# Turning a rounded numerical certificate into a proof: 4 electrons in 3 orbitals of S₄²⁺ as a flat ring with equal angles and spacing 1.95 Å

S₄²⁺, as a flat ring with equal angles and spacing 1.95 Å. We keep 4 electrons in 3 localized RHF/6-31G orbitals, and freeze the other 58. Filled in the mean field: 1 = σ(S2–S3), 2 = π(S1–S2). Empty: 3 = σ*(S2–S3).

H = Σ h_pq E_pq + ½ Σ (pq|rs) (E_pq E_rs − δ_qr E_ps), where E_pq = a†_p↑ a_q↑ + a†_p↓ a_q↓. It is defined by these rounded integrals, in units of 10 millihartree, with h_pq = h_qp and (pq|rs) = (qp|rs) = (rs|pq). Any others are zero.
h11 = −257, h22 = −204, h33 = −175, h13 = −12
(11|11) = 55, (11|22) = 35, (11|33) = 44, (22|22) = 38, (22|33) = 32, (33|33) = 40
(12|12) = 2, (13|13) = 11, (23|23) = 1
(22|13) = 7
(12|23) = 1

Proved bounds are rounded outwards, and the gaps between them come from the printed numbers. Means, estimates and other approximate numbers below are rounded one at a time, so a list of them can miss its exact total in the last digit, and one that shows as zero may just be small.

Let E be the lowest energy of 4 electrons with total spin 0. A numerical solver can find a sum of squares that nearly equals H − L, but its output is inexact, so it proves nothing as it stands. The aim is to repair it while giving up as little of L as possible. We keep very few digits here, so that the cost of each step shows.

## A trial state

H is small enough to diagonalize numerically, so we use the ground state and its energy to choose a short trial state, allowing up to nine configurations and 30 determinants in all. For an upper bound, mix these configurations, where |220⟩ means a†_1↑ a†_1↓ a†_2↑ a†_2↓ acting on the vacuum, and so on:
φ1 = |220⟩
φ2 = |022⟩
The determinant |220⟩ has the energy −2·257 − 2·204 + 55 + 38 + 4·35 − 2·2 = −693. By the Slater–Condon rules, the lower triangle of ⟨φi|H + 693|φj⟩ is
φ1: 0
φ2: 11, 139
Take ψ = 50 φ1 − 4 φ2. Then ⟨ψ|H + 693|ψ⟩ = −2176 and ⟨ψ|ψ⟩ = 2516, so E ≤ −693 − 2176/2516 ≤ −693.86.

## The solver's answer

Let e_pqrs = E_pq E_rs − δ_qr E_ps, n_p = E_pp and T_pq = E_pq + E_qp, with numbers in place of subscripts, as in e1123, let N count the electrons, and let S² be the square of their total spin. P_pp = a_p↓ a_p↑ and P_pq = a_q↓ a_p↑ + a_p↓ a_q↑ remove singlet pairs. R_pq = (√2 a_q↑ a_p↑, a_q↓ a_p↑ + a_q↑ a_p↓, √2 a_q↓ a_p↓) removes a triplet pair. S_pq = ½ a_p† σ a_q, with σ the Pauli matrices, is a spin vector. Products of vectors are summed over their components. We give the solver a small penalty, refined over three runs, that favours using fewer operators. The solver says that H − L ≈ Σ G_XY X†Y + Z, with L = −693.9, where
Z = (N − 4)(−150.7 + 32 n1 + 10.8 n2 + 25.1 n3 + 3.7 T13) + 7 S²
vanishes on the states in question. G should be positive semidefinite, which would make the first part a sum of squares. It has these blocks, shown by their lower triangles.

Block 1:
P11†: 1.5
P22†: 6.3, 26.5
P33†: 0.2, 0.8, 0
P13†: 0.2, 0.9, 0, 0

Block 2:
R13†: 10.5

Block 3:
n1: 0.1
E13: −2.1, 38.5
n2: −0.1, 2.6, 0.2
E31: −0.2, 3, 0.2, 0.2
n3: 0.2, −2.9, −0.2, −0.2, 0.2

Block 4:
E12: 0.2
E21: −1.4, 10.8
E23: 0, 0.3, 8
E32: 0, 0, 0.1, 0

Block 5:
S11: 0.1
S13: 2.2, 40.5
S22: −0.1, −1.1, 0
S31: −0.2, −3.2, 0.1, 0.3
S33: 0, 0.9, 0, −0.1, 0

Block 6:
S12: 0.1
S21: 1, 8
S23: −0.1, −0.5, 0

## What is wrong with it

First, the identity isn't exact. To find the error ε = H − L − Z − Σ G X†Y, put everything in normal order, using
P_pr†P_qs = e_pqrs + e_psrq, halved for each P with two equal indices
R_pr†R_qs = e_pqrs − e_psrq
E_qp†E_rs = e_pqrs + δ_qr E_ps
S_qp†S_rs = ¾ δ_qr E_ps − ¼ e_pqrs − ½ e_psrq
The adjoints of P and R give the same two-electron terms, along with one-electron terms and constants from their commutators. An operator and its adjoint have the same mean in a real state, so we count them together. For example, here are a few coefficients in H, less those in Z and in each block that has them:
e1111: 27.5 − 26.75 − 0.75 − 0.1 + 0.075 = −0.025
e1113: −7.4 − 0.4 + 4.6 + 3 = −0.2
e1122: 35 − 39.3 + 0.2 − 0.05 + 4.05 = −0.1
e1133: 44 − 53.6 − 10.5 − 0.4 + 20.4 = −0.1
e1221: 2 + 7 − 11 − 0.1 + 2.025 = −0.075
Altogether,
ε = 0.1 + 0.05 E11 + 0.2 E13 − 0.125 E22 + 0.175 E33 − 0.025 e1111 − 0.2 e1113 − 0.1 e1122 − 0.1 e1133 − 0.075 e1221 + 0.15 e1223 + 0.05 e1232 − 0.05 e3333

Second, an optimal G has eigenvalues at zero, and rounding pushes some of them below it. The blocks' lowest eigenvalues, rounded down and checked exactly, are −0.055, 10.5, −0.098, −0.002, −0.082 and −0.066.

## The crudest repair

The mean of each E is at most 2 in size, and that of each e at most 4. Adding up the sizes of the coefficients gives ε ≥ 0.1 − 2·0.55 − 4·0.75 = −4. A block whose lowest eigenvalue is −η is at least −η Σ X†X, and each X†X is at most its largest eigenvalue:
block 1: Σ X†X ≤ 1 + 1 + 1 + 2 = 5
block 3: Σ X†X ≤ 4 + 2 + 4 + 2 + 4 = 16
block 4: Σ X†X ≤ 2 + 2 + 2 + 2 = 8
block 5: Σ X†X ≤ 0.75 + 1.5 + 0.75 + 1.5 + 0.75 = 5.25
block 6: Σ X†X ≤ 1.5 + 1.5 + 1.5 = 4.5
So E ≥ −693.9 − 4 − 5·0.055 − 16·0.098 − 8·0.002 − 5.25·0.082 − 4.5·0.066 = −700.4865.

## Using the number of pairs

That allows every term of ε to be as bad as the limits of 2 and 4 permit, all at once, although its mean in ψ is only about −0.35. A better way is to treat ε like a Hamiltonian. For a fixed number of particles it is a constant plus a sum over pairs, with its one-particle part shared among each particle's partners. So it is at least that constant, plus the number of singlet pairs times the lowest singlet eigenvalue of that two-particle matrix, and the same for triplets. Here the electrons form 3 singlet and 3 triplet pairs, and the 2 holes 1 and 0. With the eigenvalues rounded down,
by electrons, ε ≥ 0.1 − 3·0.245 − 3·0.071 = −0.848
by holes, ε ≥ −0.5 + 0.103 = −0.397

The same method applies to the sum of the terms −η Σ X†X, whose mean in ψ is about −1.16. By electrons, it is at least −0.275 − 3·0.357 − 3·0.119 = −1.703. By holes, it is at least −1.176 − 0.091 = −1.267. So E ≥ −693.9 − 0.397 − 1.267 = −695.564.

## Letting the pair blocks absorb the errors

An error only matters in the directions where G is nearly zero. Elsewhere G can absorb it for nothing. The blocks of P and R are themselves a two-particle matrix for electrons, and those of their adjoints are one for holes. So add ε, and the terms −η Σ X†X of all the other blocks, to one of these before taking its lowest eigenvalues.
With blocks 1 and 2, by holes, the sum is at least −1.676 + 0.16 = −1.516.
So E ≥ −693.9 − 1.516 = −695.416.

## Raising only the cheap diagonal entries

Adding η to every diagonal entry of a block costs η times the mean of Σ X†X. It may be cheaper to raise only the entries that its negative directions need, and among those to prefer an X†X with a small mean in ψ.
In block 3 the means are about 3.97, 0.01, 4.00, 1.99 and 0.03. Adding 0.1 for n1, 0.02 for n2, 0.09 for E31 and 0.34 for n3 makes it positive.
In block 4 the means are about 0.01, 0.00, 0.00 and 1.99. Adding 0.01 for E32 makes it positive.
In block 5 the means are about 0.00, 0.01, 0.00, 1.49 and 0.00. Adding 0.11 for S11, 0.06 for S22 and 0.11 for S33 makes it positive.
In block 6 the means are about 0.01, 0.00 and 0.00. Adding 0.07 for S12 and 0.07 for S23 makes it positive.
With these in place of the terms in η, the sum by holes is at least −2.34 + 0.546 = −1.794. So E ≥ −693.9 − 1.794 = −695.694.

## Writing out the squares instead

Another way to make a block positive is to write it as explicit squares. Complete the square on its largest diagonal entry, round the coefficients, and repeat until only rounding errors are left. Squares are positive however they are rounded, and what is left of the block joins ε.
block 3: 38.5|E13 − 0.05 n1 + 0.07 n2 + 0.08 E31 − 0.08 n3|²
block 4: 10.8|E21 − 0.13 E12 + 0.03 E23|² + 7.99|E23 + 0.01 E12 + 0.01 E32|²
block 5: 40.5|S13 + 0.05 S11 − 0.03 S22 − 0.08 S31 + 0.02 S33|²
block 6: 8|S21 + 0.13 S12 − 0.06 S23|²
With no terms in η, the sum by holes is then at least 0.1456 − 1.069 = −0.9234. So E ≥ −693.9 − 0.9234 = −694.8234.

## What each repair costs

| repair | loss from L, in millihartree |
| --- | --- |
| adding up the sizes | 65.9 |
| counting pairs | 16.6 |
| absorbing the errors | 15.2 |
| raising only the cheap entries | 17.9 |
| writing out the squares | 9.23 |

## Result

So, rounding outwards, −694.83 ≤ E ≤ −693.86 is proved for this Hamiltonian. The window is 0.97 wide (about 9.7 millihartree). Diagonalizing in floating point gives E ≈ −693.90, which isn't part of the proof.

# The same method for 4 electrons in 3 orbitals of S₄²⁺ as a flat ring with equal angles and spacing 2.15 Å

S₄²⁺, as a flat ring with equal angles and spacing 2.15 Å. We keep 4 electrons in 3 localized RHF/6-31G orbitals, and freeze the other 58. Filled in the mean field: 1 = σ(S2–S3), 2 = π(S2–S3). Empty: 3 = σ*(S2–S3).

H = Σ h_pq E_pq + ½ Σ (pq|rs) (E_pq E_rs − δ_qr E_ps), where E_pq = a†_p↑ a_q↑ + a†_p↓ a_q↓. It is defined by these rounded integrals, in units of 10 millihartree, with h_pq = h_qp and (pq|rs) = (qp|rs) = (rs|pq). Any others are zero.
h11 = −236, h22 = −199, h33 = −178, h13 = −8
(11|11) = 49, (11|22) = 36, (11|33) = 41, (22|22) = 37, (22|33) = 34, (33|33) = 39
(12|12) = 2, (13|13) = 12, (23|23) = 1
(22|13) = 4
(12|23) = 1

Let E be the lowest energy of 4 electrons with total spin 0.

## A trial state

H is small enough to diagonalize numerically, so we use the ground state and its energy to choose a short trial state, allowing up to nine configurations and 30 determinants in all. For an upper bound, mix these configurations, where |220⟩ means a†_1↑ a†_1↓ a†_2↑ a†_2↓ acting on the vacuum, and so on:
φ1 = |220⟩
φ2 = |022⟩
The determinant |220⟩ has the energy −2·236 − 2·199 + 49 + 37 + 4·36 − 2·2 = −644. By the Slater–Condon rules, the lower triangle of ⟨φi|H + 644|φj⟩ is
φ1: 0
φ2: 12, 100
Take ψ = 50 φ1 − 6 φ2. Then ⟨ψ|H + 644|ψ⟩ = −3600 and ⟨ψ|ψ⟩ = 2536, so E ≤ −644 − 3600/2536 ≤ −645.41.

## The solver's answer

The solver says that H − L ≈ Σ G_XY X†Y + Z, with L = −645.46, where
Z = (N − 4)(−145.9 + 26.6 n1 + 13.6 n2 + 22.4 n3 + 2.1 T13) + 3.8 S²
vanishes on the states in question. G should be positive semidefinite, which would make the first part a sum of squares. It has these blocks, shown by their lower triangles.

Block 1:
P11†: 1.4
P22†: 4.6, 15.4
P33†: 0.2, 0.8, 0
P13†: 0.3, 1.1, 0.1, 0.1

Block 2:
R13†: 7.5

Block 3:
n1: 0.1
E13: −1.8, 29.6
n2: −0.1, 1.4, 0.1
E31: −0.2, 3.5, 0.2, 0.4
n3: 0.1, −0.9, 0, −0.1, 0

Block 4:
E12: 0.1
E21: −0.9, 6.7
E23: −0.1, 0.5, 4.7
E32: 0, 0, 0.1, 0

Block 5:
S11: 0
S13: 0.6, 27
S22: 0, −0.9, 0
S31: −0.1, −3.2, 0.1, 0.4
S33: 0, 1.8, −0.1, −0.2, 0.1

Block 6:
S12: 0.1
S21: 0.5, 4.1
S23: 0, −0.2, 0

## What is wrong with it

First, the identity isn't exact.
For example, here are a few coefficients in H, less those in Z and in each block that has them:
e1111: 24.5 − 23.75 − 0.7 − 0.1 = −0.05
e1133: 41 − 47.1 − 0.1 − 7.5 − 0.2 + 13.7 = −0.2
e1331: 12 + 3.8 − 0.1 + 7.5 − 30 + 6.85 = 0.05
e2222: 18.5 − 10.75 − 7.7 − 0.1 = −0.05
e3333: 19.5 − 19.55 + 0.075 = 0.025
Altogether,
ε = −0.14 + 0.275 E11 − 0.1 E13 − 0.025 E22 + 0.225 E33 − 0.05 e1111 − 0.05 e1113 − 0.2 e1133 − 0.05 e1212 + 0.05 e1221 + 0.1 e1223 + 0.05 e1331 − 0.05 e2222 − 0.15 e2233 + 0.025 e3333

Second, an optimal G has eigenvalues at zero, and rounding pushes some of them below it. The blocks' lowest eigenvalues, rounded down and checked exactly, are −0.069, 7.5, −0.084, −0.021, −0.07 and −0.02.

## The crudest repair

Adding up the sizes of the coefficients gives ε ≥ −0.14 − 2·0.625 − 4·0.775 = −4.49. A block whose lowest eigenvalue is −η is at least −η Σ X†X, and each X†X is at most its largest eigenvalue:
block 1: Σ X†X ≤ 1 + 1 + 1 + 2 = 5
block 3: Σ X†X ≤ 4 + 2 + 4 + 2 + 4 = 16
block 4: Σ X†X ≤ 2 + 2 + 2 + 2 = 8
block 5: Σ X†X ≤ 0.75 + 1.5 + 0.75 + 1.5 + 0.75 = 5.25
block 6: Σ X†X ≤ 1.5 + 1.5 + 1.5 = 4.5
So E ≥ −645.46 − 4.49 − 5·0.069 − 16·0.084 − 8·0.021 − 5.25·0.07 − 4.5·0.02 = −652.2645.

## Using the number of pairs

That allows every term of ε to be as bad as the limits of 2 and 4 permit, all at once, although its mean in ψ is only about 0.05. A better way is to treat ε like a Hamiltonian. Here the electrons form 3 singlet and 3 triplet pairs, and the 2 holes 1 and 0. With the eigenvalues rounded down,
by electrons, ε ≥ −0.14 − 3·0.13 − 3·0.114 = −0.872
by holes, ε ≥ −0.94 + 0.426 = −0.514

The same method applies to the sum of the terms −η Σ X†X, whose mean in ψ is about −1.06. By electrons, it is at least −0.345 − 3·0.315 − 3·0.052 = −1.446. By holes, it is at least −1.008 − 0.132 = −1.14. So E ≥ −645.46 − 0.514 − 1.14 = −647.114.

## Letting the pair blocks absorb the errors

The blocks of P and R are themselves a two-particle matrix for electrons, and those of their adjoints are one for holes. So add ε, and the terms −η Σ X†X of all the other blocks, to one of these before taking its lowest eigenvalues.
With blocks 1 and 2, by holes, the sum is at least −1.948 + 0.477 = −1.471.
So E ≥ −645.46 − 1.471 = −646.931.

## Raising only the cheap diagonal entries

In block 3 the means are about 3.94, 0.03, 4.00, 1.97 and 0.06. Adding 0.05 for n1, 0.02 for n2, 0.08 for E31 and 0.4 for n3 makes it positive.
In block 4 the means are about 0.03, 0.00, 0.00 and 1.97. Adding 0.03 for E12 and 0.01 for E32 makes it positive.
In block 5 the means are about 0.00, 0.02, 0.00, 1.48 and 0.00. Adding 0.07 for S11, 0.06 for S22 and 0.09 for S33 makes it positive.
In block 6 the means are about 0.02, 0.00 and 0.00. Adding 0.03 for S23 makes it positive.
With these in place of the terms in η, the sum by holes is at least −2.82 + 0.743 = −2.077. So E ≥ −645.46 − 2.077 = −647.537.

## Writing out the squares instead

block 3: 29.6|E13 − 0.06 n1 + 0.05 n2 + 0.12 E31 − 0.03 n3|²
block 4: 6.7|E21 − 0.13 E12 + 0.07 E23|² + 4.67|E23 − 0.01 E12 + 0.02 E32|²
block 5: 27|S13 + 0.02 S11 − 0.03 S22 − 0.12 S31 + 0.07 S33|²
block 6: 4.1|S21 + 0.12 S12 − 0.05 S23|²
With no terms in η, the sum by holes is then at least −0.32944 − 0.151 = −0.48044. So E ≥ −645.46 − 0.48044 = −645.94044.

## What each repair costs

| repair | loss from L, in millihartree |
| --- | --- |
| adding up the sizes | 68.0 |
| counting pairs | 16.5 |
| absorbing the errors | 14.7 |
| raising only the cheap entries | 20.8 |
| writing out the squares | 4.80 |

## Result

So, rounding outwards, −645.95 ≤ E ≤ −645.41 is proved for this Hamiltonian. The window is 0.54 wide (about 5.4 millihartree). Diagonalizing in floating point gives E ≈ −645.46, which isn't part of the proof.

# The same method for 4 electrons in 3 orbitals of S₄²⁺ as a flat ring with equal angles and spacing 2.70 Å

S₄²⁺, as a flat ring with equal angles and spacing 2.70 Å. We keep 4 electrons in 3 localized RHF/6-31G orbitals, and freeze the other 58. Filled in the mean field: 1 = σ(S2–S3), 2 = π(S1–S2). Empty: 3 = σ*(S2–S3).

H = Σ h_pq E_pq + ½ Σ (pq|rs) (E_pq E_rs − δ_qr E_ps), where E_pq = a†_p↑ a_q↑ + a†_p↓ a_q↓. It is defined by these rounded integrals, in units of 10 millihartree, with h_pq = h_qp and (pq|rs) = (qp|rs) = (rs|pq). Any others are zero.
h11 = −183, h22 = −171, h33 = −161, h13 = −16
(11|11) = 38, (11|22) = 28, (11|33) = 36, (22|22) = 35, (22|33) = 27, (33|33) = 36
(12|12) = 1, (13|13) = 13, (23|23) = 1
(22|13) = 8
(12|23) = 1

Let E be the lowest energy of 4 electrons with total spin 0.

## A trial state

H is small enough to diagonalize numerically, so we use the ground state and its energy to choose a short trial state, allowing up to nine configurations and 30 determinants in all. For an upper bound, mix these configurations, where |220⟩ means a†_1↑ a†_1↓ a†_2↑ a†_2↓ acting on the vacuum, and so on:
φ1 = |220⟩
φ2 = |022⟩
The determinant |220⟩ has the energy −2·183 − 2·171 + 38 + 35 + 4·28 − 2·1 = −525. By the Slater–Condon rules, the lower triangle of ⟨φi|H + 525|φj⟩ is
φ1: 0
φ2: 13, 38
Take ψ = 10 φ1 − 3 φ2. Then ⟨ψ|H + 525|ψ⟩ = −438 and ⟨ψ|ψ⟩ = 109, so E ≤ −525 − 438/109 ≤ −529.01.

## The solver's answer

The solver says that H − L ≈ Σ G_XY X†Y + Z, with L = −529.06, where
Z = (N − 4)(−123.9 + 16.7 n1 + 14.2 n2 + 16.4 n3 + 2 T13) − 2.1 S²
vanishes on the states in question. G should be positive semidefinite, which would make the first part a sum of squares. It has these blocks, shown by their lower triangles.

Block 1:
P11†: 1
P22†: 1.8, 3.2
P33†: 0.4, 0.6, 0.1
P13†: 0.4, 0.7, 0.1, 0.2

Block 2:
R13†: 4.8

Block 3:
n1: 0.2
E13: −1.9, 15.8
n2: −0.2, 1.6, 0.2
E31: −0.6, 4.9, 0.5, 1.5
n3: 0.2, −1.3, −0.1, −0.4, 0.1

Block 4:
E12: 0
E21: 0, 0.7
E23: 0.1, −0.9, 1.1

Block 5:
S11: 0
S13: −0.1, 6.2
S22: 0, 0.2, 0
S31: 0, −1.9, −0.1, 0.6
S33: 0, 1, 0, −0.3, 0.2

Block 6:
S12: 0
S21: 0.5, 7.1
S23: −0.5, −7.8, 8.7
S32: 0, 0.2, −0.2, 0

## What is wrong with it

First, the identity isn't exact.
For example, here are a few coefficients in H, less those in Z and in each block that has them:
e1111: 19 − 18.275 − 0.5 − 0.2 = 0.025
e1133: 36 − 34.15 − 0.2 − 4.8 − 0.4 + 3.4 = −0.15
e1322: 16 − 4 − 4.2 + 0.05 − 7.8 = 0.05
e1331: 13 − 2.1 − 0.2 + 4.8 − 17.3 + 1.7 = −0.1
e2222: 17.5 − 15.775 − 1.6 − 0.2 = −0.075
Altogether,
ε = −0.04 − 0.3 E13 + 0.075 E22 + 0.05 E33 + 0.025 e1111 + 0.05 e1113 − 0.15 e1133 − 0.05 e1212 − 0.025 e1221 − 0.05 e1232 − 0.05 e1313 + 0.05 e1322 − 0.1 e1331 + 0.25 e1333 − 0.075 e2222 − 0.1 e2233 + 0.1 e2323 − 0.025 e2332 + 0.025 e3333

Second, an optimal G has eigenvalues at zero, and rounding pushes some of them below it. The blocks' lowest eigenvalues, rounded down and checked exactly, are −0.079, 4.8, −0.071, −0.076, −0.044 and −0.051.

## The crudest repair

Adding up the sizes of the coefficients gives ε ≥ −0.04 − 2·0.425 − 4·1.125 = −5.39. A block whose lowest eigenvalue is −η is at least −η Σ X†X, and each X†X is at most its largest eigenvalue:
block 1: Σ X†X ≤ 1 + 1 + 1 + 2 = 5
block 3: Σ X†X ≤ 4 + 2 + 4 + 2 + 4 = 16
block 4: Σ X†X ≤ 2 + 2 + 2 = 6
block 5: Σ X†X ≤ 0.75 + 1.5 + 0.75 + 1.5 + 0.75 = 5.25
block 6: Σ X†X ≤ 1.5 + 1.5 + 1.5 + 1.5 = 6
So E ≥ −529.06 − 5.39 − 5·0.079 − 16·0.071 − 6·0.076 − 5.25·0.044 − 6·0.051 = −536.974.

## Using the number of pairs

That allows every term of ε to be as bad as the limits of 2 and 4 permit, all at once, although its mean in ψ is only about 0.06. A better way is to treat ε like a Hamiltonian. Here the electrons form 3 singlet and 3 triplet pairs, and the 2 holes 1 and 0. With the eigenvalues rounded down,
by electrons, ε ≥ −0.04 − 3·0.292 − 3·0.041 = −1.039
by holes, ε ≥ −0.54 + 0.101 = −0.439

The same method applies to the sum of the terms −η Σ X†X, whose mean in ψ is about −0.94. By electrons, it is at least −0.395 − 3·0.344 − 3·0.013 = −1.466. By holes, it is at least −0.852 − 0.252 = −1.104. So E ≥ −529.06 − 0.439 − 1.104 = −530.603.

## Letting the pair blocks absorb the errors

The blocks of P and R are themselves a two-particle matrix for electrons, and those of their adjoints are one for holes. So add ε, and the terms −η Σ X†X of all the other blocks, to one of these before taking its lowest eigenvalues.
With blocks 1 and 2, by holes, the sum is at least −1.392 + 0.159 = −1.233.
So E ≥ −529.06 − 1.233 = −530.293.

## Raising only the cheap diagonal entries

In block 3 the means are about 3.67, 0.17, 4.00, 1.83 and 0.33. Adding 0.06 for n1, 0.04 for E31 and 0.18 for n3 makes it positive.
In block 4 the means are about 0.17, 0.00 and 0.00. Adding 0.07 for E12 and 0.16 for E21 makes it positive.
In block 5 the means are about 0.00, 0.12, 0.00, 1.38 and 0.00. Adding 0.1 for S11, 0.13 for S22 and 0.01 for S31 makes it positive.
In block 6 the means are about 0.12, 0.00, 0.00 and 1.38. Adding 0.1 for S12, 0.03 for S21 and 0.02 for S32 makes it positive.
With these in place of the terms in η, the sum by holes is at least −1.5 − 0.129 = −1.629. So E ≥ −529.06 − 1.629 = −530.689.

## Writing out the squares instead

block 3: 15.8|E13 − 0.12 n1 + 0.1 n2 + 0.31 E31 − 0.08 n3|²
block 4: 1.1|E23 + 0.09 E12 − 0.82 E21|²
block 5: 6.2|S13 − 0.02 S11 + 0.03 S22 − 0.31 S31 + 0.16 S33|²
block 6: 8.7|S23 − 0.06 S12 − 0.9 S21 − 0.02 S32|²
With no terms in η, the sum by holes is then at least 0.028 − 0.159 = −0.131. So E ≥ −529.06 − 0.131 = −529.191.

## What each repair costs

| repair | loss from L, in millihartree |
| --- | --- |
| adding up the sizes | 79.1 |
| counting pairs | 15.4 |
| absorbing the errors | 12.3 |
| raising only the cheap entries | 16.3 |
| writing out the squares | 1.31 |

## Result

So, rounding outwards, −529.20 ≤ E ≤ −529.01 is proved for this Hamiltonian. The window is 0.19 wide (about 1.9 millihartree). Diagonalizing in floating point gives E ≈ −529.06, which isn't part of the proof.